Lower bounds from spin-reflection positivity for a C₁₄H₁₄ non-Kekulé diradical with one hexagon in the Pariser–Parr–Pople model

The molecule is C₁₄H₁₄, with the SMILES [CH2]C=Cc1c(C=C)cccc1C([CH2])=C. Its 14 carbons, numbered in that order, have one π orbital each, and the 14 bonds are 1–2–…–7, 8–9–10–11–12–13, 4–11, 5–8 and 12–14. The Hamiltonian is H = −t Σ hᵢⱼ + U Σ nᵢ↑nᵢ↓ + Σ Vᵢⱼ(nᵢ − 1)(nⱼ − 1), where hᵢⱼ = Σσ (c†ᵢσ cⱼσ + h.c.) hops along a bond. Here t = 2.4 eV and U = 11.26 eV. The geometry is idealized as flat, with bonds of 1.4 Å, regular rings, radial bonds from the rings and 120° angles in the chains; 1–2–3–4, 2–3–4–11, 4–5–6–7 and 4–11–12–13 are trans. The last sum has each pair of atoms once. At r Å apart, Vᵢⱼ is Ohno's form U/√(1 + (Ur/14.4)²) rounded to 0.01 eV, which at the shortest distances gives 7.59 eV at 1.40 Å, 5.25 eV at 2.425 Å and 4.68 eV at 2.80 Å.

E(M) is the lowest energy of this finite lattice model with 14 π electrons and Sᶻ = M, that is, with total spin at least M. We certify these energies and the spin gap.

Bounds are rounded outwards (lower ones down, upper ones up), unless marked ≈. Differences and percentages come from the printed numbers.

Atoms 1, 3, 5, 7, 9, 11, 13 and 14 form one sublattice, against six in the other, and we start from half the difference, M = 1. Exchange particles and holes for the down spins, with a sign on one sublattice. A state becomes a 3003×3003 matrix W, indexed by the occupations a of eight up electrons and b of eight down holes. H acts as L(W) = TW + WT + D∘W, where T is the spinless hopping, ∘ multiplies entries, and D(a, b) = ½Σᵢⱼ Vᵢⱼ(aᵢ − bᵢ)(aⱼ − bⱼ) with Vᵢᵢ = 11.26 eV. Moving one electron from atom 1 to 2 costs D = 11.26 − 7.59 = 3.67 eV. The matrix V has no eigenvalue below 1.59 eV, so the cross term −a·Vb is minus a Gram matrix.

Replacing a Hermitian W by |W| can't raise that term and changes no other, so some lowest state has W₀ ⪰ 0 (Lieb). If W ≻ 0 and L(W) ⪰ eW, then E(1) tr(W₀W) = tr(W₀L(W)) ≥ e tr(W₀W). This matrix form of Barta's bound needs only 3003×3003 factorizations for 9,018,009 amplitudes. The Hückel levels are ±5.659, ±4.220, ±3.737, ±3.106, ±2.151, ±1.603 and 0 (twice) eV. W = 1 has L(W) = 2T, so the lowest eight give e ≈ 2×(−20.476) = −40.952 eV. The best determinant found gives −27.69633 eV and a converged Lanczos vector −29.37702 eV. Errors below are measured from the latter, as shares of the correlation energy between the two, 1.68069 eV.

The matrix exp(−βT) is a projected spin-density-wave state, and multiplying its entries by exp(−gD), a Jastrow factor, keeps it positive (β and g are in 1/eV). With tr W² = 1 and δ = 10⁻⁷ added to the diagonal, the largest e and the Rayleigh quotient bracket E(1) (a dash is below −100):

β | g = 0 | g = 0.05 | g = 0.07
0.5 | [–, −27.4] | [−33.7, −27.8] | [−30.6, −27.6]
1 | [–, −27.2] | [−63, −28.76] | [−47, −28.99]
3 | [–, −26.8] | [–, −28.64] | [–, −28.97]

The best lower bound here, at β = 0.5 and g = 0.07, errs by 73%, and the best upper bound, at β = 1 and g = 0.07, by 23%. The latter state's own lower bound is worse than that of W = 1. Lanczos vectors grown from W = 1 needn't be positive, so δ is tuned for their lower bounds.

steps | least eigenvalue of W | δ | E(1) ≥ | error | E(1) ≤ | error
8 | −0.01 | 0.03 | −31.15 | 105% | −27.804 | 94%
16 | −0.01 | 0.3 | −36.82 | 443% | −29.353 | 1.4%
32 | −4×10⁻⁵ | 0.001 | −32.82 | 205% | −29.37700 | 0.0012%

After 119 Lanczos steps, W's eigenvalues begin 0.915, 0.173, 0.165, 0.160 and 0.112, and 329 of the 3003 are below 10⁻⁷. With δ = 10⁻⁹ it proves −29.37704 ≤ E(1) ≤ −29.37702 eV, in 140 s. Other sectors go the same way.

M | size of W | free electrons | E(M) ≥ | E(M) ≤ | E(M) − E(M − 1)
0 | 3432 | −40.952 | −29.3771 | −29.3770 | –
1 | 3003 | −40.952 | −29.3771 | −29.3770 | [−0.0001, 0.0001]
2 | 2002 | −37.746 | −26.7699 | −26.7698 | [2.6071, 2.6073]
3 | 1001 | −33.444 | −23.4421 | −23.4420 | [3.3277, 3.3279]
4 | 364 | −27.232 | −18.9004 | −18.9003 | [4.5416, 4.5418]
5 | 91 | −19.758 | −13.7363 | −13.7362 | [5.1640, 5.1642]
6 | 14 | −11.318 | −7.6304 | −7.6303 | [6.1058, 6.1060]
7 | 1 | 0.000 | 0.0000 | 0.0000 | [7.6303, 7.6304]

So E(1) belongs to a triplet, no state lies more than 0.0001 eV below it, and the lowest state of higher spin is 2.6071 to 2.6073 eV above it, against 3.206 eV for free electrons.